A moment bootstrap for the Hubbard model on the honeycomb bilayer at n = 1

Spin-½ electrons move on an infinite two-dimensional lattice with sites A, B, C and D in each cell. Each cell's bonds, with the far end's cell offset in brackets, are of two types:
  α: A–B, C–D, B–A(1,0), D–C(1,0), B–A(0,1), D–C(0,1), with t = 1
  β (between the layers): A–C, B–D, with t = 0.7
Each site has four bonds.

  H = −Σ_bonds t T_ij + Σ_sites (U/2) q_i²,

with T_ij = Σ_σ (c†_iσ c_jσ + h.c.) and q_i = n_i − 1. Here U = 4. There is n = 1 electron per site, and e is the ground-state energy per site. Which families of operators raise the lower bound on e most?

Bounds on e are rounded outwards (lower ones down, upper ones up). Gaps and percentages come from the rounded bounds.

For any operators O_a, the matrix ⟨O_a† O_b⟩ is positive semidefinite. The expectation values (moments) of a ground state averaged over the symmetries of H, particle–hole included, obey this. So the least energy of all symmetric moments that do, and that have the given density, is a lower bound, which a sum of squares certifies. Sites are named by position, so B10 is site B of cell (1,0). The equation of motion
  [c↑(A11), H] = −[c↑(B01) + c↑(B10) + c↑(B11)] + 4(n↓(A11) − ½) c↑(A11) − 0.7 c↑(C11)
suggests which O to try.

Positive density matrices on single bonds, kept throughout, give e ≥ −2.8328. At that optimum the amplitudes g = ⟨c†_i↑ c_j↑⟩ around a site have Σg² = 4 × 0.4827² ≈ 0.932, above Pauli's limit ⟨n↑⟩(1 − ⟨n↑⟩) = 0.500 × 0.500 ≈ 0.250. Operators are taken from windows: those of radius 0 to 2, counted in bonds, around the sites A00 B00 C00 D00 A01 hold 5, 14 and 31 sites. Taking as O every c_i and c†_i in the largest window gives −1.5004. That optimum has Σg² = 3 × 0.255² + 0.080² ≈ 0.201. The site is empty, spin up, spin down or doubly occupied with probabilities 0.035, 0.465, 0.465 and 0.035, for which Cauchy–Schwarz allows 0.465(√0.035 + √0.035)² ≈ 0.065, so no state has these moments. Adding b_iσ = (2n_i,−σ − 1)c_iσ gives −0.9852. With windows of radius 0, 1 and 2 this bound is −1.4475, −1.0255 and −0.9852.

Upper bounds come from trial states. Uncorrelated sites, filled at random so as to minimize just the on-site terms, have energy 0. A Hartree–Fock state (local spins up to 0.34, hardly any net spin) gives e ≤ −0.7400. Separate strips holding 7/8 of the bonds, in matrix-product states of bond dimension 120, give e ≤ −0.6955. A gap is the distance from a lower bound to −0.7400, relative to the energy 0.7400 gained over the uncorrelated sites.

Each round now tries every remaining family and keeps the best. One-site operators fill the window of radius 2, and the others that of radius 1, which has 18 bonds. Here a pair i, j is a bond; a triple i, j, k is any three connected sites; l is two bonds from i; S is the spin. Adjoints and all spin components are included. The 4-site ρ is the density matrix of the sites A00 B00 C00 D00. A ground state also has ⟨[H, O]⟩ = 0, which is tried for number-conserving O of low degree whose equation needs no new moments. Each entry is the rise of the rounded lower bound, in percent of the distance 0.2452 from −0.9852 to the upper bound, and 0 stands for anything under 0.05.
family | new moments at first | round 1 | round 2 | round 3 | round 4
{n_i, n_i², S_i, c†_i c_j} | 186 | 0 | 0 | 0 | 0.3
{c_i c_i, c_i c_j} | 69 | 0 | 0 | 0 | 0
q_i c_j | 100 | 6.6 | 0.4 | 0.4 | kept
S_i c_j | 134 | 23.1 | kept | kept | kept
c†_i c_j c_j | 99 | 1.1 | 0.2 | 0.2 | 1.2
{c†_i b_j, b†_i b_j} | 367 | 0 | 0 | 0 | 0
c_i c_j c_k | 268 | 0 | 0 | 0 | 0
c_i c_l | 128 | 0 | 0 | 0 | 0
q_i c_l | 216 | 0.7 | 0.4 | 0.4 | 2.3
S_i c_l | 324 | 7.0 | 4.7 | kept | kept
4-site ρ | 160 | 0 | 0.2 | 0 | 0
⟨[H, O]⟩ = 0 | 0 | 0 | 0 | 0 | 0
Once q_i c_j is in, the gain from q_i c_l grows from 0.4% to 2.3%. Once q_i c_j is in, the gain from c†_i c_j c_j grows from 0.2% to 1.2%. Most of what q_i c_j offered in round 1 is also supplied by S_i c_j.

In the ladder each row adds to those above it. The last columns are some uncertified means at one optimum. Sums and limits use their unrounded values.
added | moments | largest matrix | seconds for this solve alone | lower bound | gap | q_i² | T_ij on α | T_ij on β | S_i·S_j on α | S_i·S_j on β | Σg² | its Cauchy–Schwarz limit
bonds only | 13 | 4 | <0.1 | −2.8328 | 283% | 0.370 | 1.931 | 1.931 | −0.473 | −0.473 | 0.932 | 0.233
c_i | 23 | 31 | <0.1 | −1.5004 | 103% | 0.070 | 1.019 | 0.318 | −0.698 | −0.363 | 0.201 | 0.065
b_i | 46 | 62 | <0.1 | −0.9852 | 33% | 0.216 | 0.855 | 0.383 | −0.395 | −0.257 | 0.146 | 0.169
S_i c_j | 180 | 98 | 0.1 | −0.9286 | 25% | 0.253 | 0.874 | 0.354 | −0.224 | −0.074 | 0.151 | 0.189
S_i c_l | 666 | 154 | 1 | −0.9171 | 24% | 0.259 | 0.878 | 0.339 | −0.206 | −0.050 | 0.152 | 0.192
q_i c_j | 911 | 190 | 2 | −0.9160 | 24% | 0.259 | 0.878 | 0.339 | −0.205 | −0.049 | 0.152 | 0.192
q_i c_l | 1464 | 246 | 6 | −0.9104 | 23% | 0.260 | 0.874 | 0.342 | −0.206 | −0.052 | 0.151 | 0.193
A spin with four neighbours has Σ_j S_i·S_j ≥ −1.5. In the row 'b_i', a site holds a spin with probability 0.784, which allows −1.176, yet the sum is −1.443. The later rows respect this to 0.01.

From the bound −0.9104 after round 4, leaving out c_i costs 0.1900; b_i costs 0.1410; S_i c_j costs 0.0391; S_i c_l costs 0.0140; q_i c_j costs 0.0057; q_i c_l costs 0.0056.

The gap 0.1704 of the best bound splits among the terms of H by the difference of their uncertified means:
term | coefficient per site | mean in the bound | in the best trial state | part of the gap
q_i² | 2 | 0.260 | 0.270 | 0.020
T_ij on α bonds | −1.5 | 0.874 | 0.764 | 0.165
T_ij on β bonds | −0.35 | 0.342 | 0.385 | −0.015

Result: −0.9104 ≤ e ≤ −0.7400, a gap of 23%.